¹¹B in the p3/2–p1/2 shell model with a Gaussian force, spin 7/2

¹¹B is modelled as three protons and four neutrons outside an inert ⁴He core, in the finite basis of the orbits 0p3/2 and 0p1/2 at ε = 0 and 3 MeV. They interact only through the force v exp(−r₁₂²/(0.8 b)²), for oscillator orbitals of length b, with v = −40, −40, 8 and 8 MeV in triplet-even, singlet-even, triplet-odd and singlet-odd states. Bound E, the lowest of the 9 levels with spin I = 7/2.

Bounds are rounded outwards (lower ones down, upper ones up). Gaps come from the printed numbers.

Diagonal elements of the interaction V, in MeV:
p3/2–p3/2, J = 0…3: −2.98, −1.76, −0.69, −2.53
p3/2–p1/2, J = 1, 2: −3.13, −2.53 (T = 0) and 0.23, −1.61 (T = 1)
p1/2–p1/2, J = 0, 1: −1.37, −1.99
Between J = 0 pairs in p3/2, p1/2, V ≈ [−2.98, −2.27; −2.27, −1.37].

Average over all determinants of protons (p3/2)³, neutrons (p3/2)⁴. Pair counts times means of the unrounded V, isospin 0 then 1, are 7.5·(−2.2960) + 13.5·(−1.0698) for p3/2–p3/2. With Σε = 0, this centroid, taken without regard to spin, is −31.66.

H is the sum over 21 pairs of V + (ε₁ + ε₂)/6, whose lowest eigenvalues, with their (J, T), are at least −4.293 (0, 1), −4.265 (1, 0), −2.528 (3, 0) and −2.216 (2, 1). So E ≥ 21·(−4.293) ≥ −90.16. By Sasaki's bound one pair state holds at most (7 − 1)/2 = 3 pairs, so filling the multiplets gives E ≥ 9·(−4.293) + 9·(−4.265) + 3·(−2.528) ≥ −84.61.

Minimizing ⟨H⟩ over two-body density matrices that obey necessary conditions gives a lower bound. Coupled to good angular momentum, the matrix has 15 entries, with ⟨I²⟩ = 63/4 (which fixes the spin only on average) and ⟨T²⟩ ≥ 3/4. D, Q and G require ⟨O†O⟩ ≥ 0 for O = aa, a†a† and a†a, and T1 and T2 require ⟨O†O + OO†⟩ ≥ 0 for a†a†a† and a†a†a, in blocks labelled by the rank and isospin of O. Where a row's optimum clearly violates a block not yet imposed, one is named.
conditions | blocks, largest size | E ≥ | gap | violated eigenvalue | time
D | 6, 3 | −64.77 | 713% | G(1, 0): −1.5 | 20 ms
DQ | 12, 3 | −42.01 | 216% | G(1, 0): −1.2 | 20 ms
DG | 14, 4 | −34.82 | 59% | Q(0, 1): −0.14 | 30 ms
DQG | 20, 4 | −34.36 | 49% | T2(1/2, 1/2): −0.22 | 30 ms
+T1 | 27, 5 | −32.94 | 18% | T2(1/2, 1/2): −0.084 | 40 ms
+T2 | 36, 17 | −32.64 | 12% | – | 80 ms
From above, diagonalization (11 states, 20 ms) gives −32.11. So −32.64 ≤ E ≤ −32.11 MeV, with the lower bound from the +T2 row, whose own certificate isn't printed. Gaps to that upper bound are shares of 4.58 MeV, the depth of V's lowest eigenvalue.

In the trial state, the DQG certificate's squares make up its gap of 2.25 MeV (G 79%, Q 21%). Of its 8 G blocks, these matter most. Listed, from unrounded values, are the lowest eigenvalue at the DQ optimum, the MeV lost if the block is dropped, its squares' value in the trial state, and the main transitions in its leading square.
block | eigenvalue | loss | value | transitions
(1, 0) | −1.17 | 3.4 | 0.73 | 61% p1/2→p3/2, 18% p3/2→p1/2, 11% p3/2→p3/2
(1, 1) | −0.35 | 0.58 | 0.92 | 53% p1/2→p3/2, 28% p3/2→p3/2, 15% p3/2→p1/2
(0, 1) | −0.47 | 0.094 | 0.12 | 100% p3/2→p3/2

The orbits' occupations (uncertified), and the number of pairs in the fullest J = 0 isotriplet:
optimum | p3/2 | p1/2 | pairs
DQ | 4.89 | 2.11 | 5.17
DQG | 5.38 | 1.62 | 2.02
+T1 | 5.61 | 1.39 | 1.65
+T2 | 5.65 | 1.35 | 1.41
diagonalization | 5.60 | 1.40 | 1.27

The lowest level of each of these spins, with the same H, has these two lower bounds and upper bound:
I | DQG | +T2 | E ≤
1/2 | −38.81 | −37.38 | −35.12
3/2 | −37.98 | −36.83 | −35.70
5/2 | −36.53 | −35.27 | −33.14
7/2 | −34.36 | −32.64 | −32.11
9/2 | −31.19 | −28.01 | −27.85
These figures can't order I = 1/2 against I = 3/2. Above the I = 3/2 level, I = 5/2 lies at 0.43 to 3.69, I = 7/2 lies at 3.06 to 4.72 and I = 9/2 lies at 7.69 to 8.98 MeV.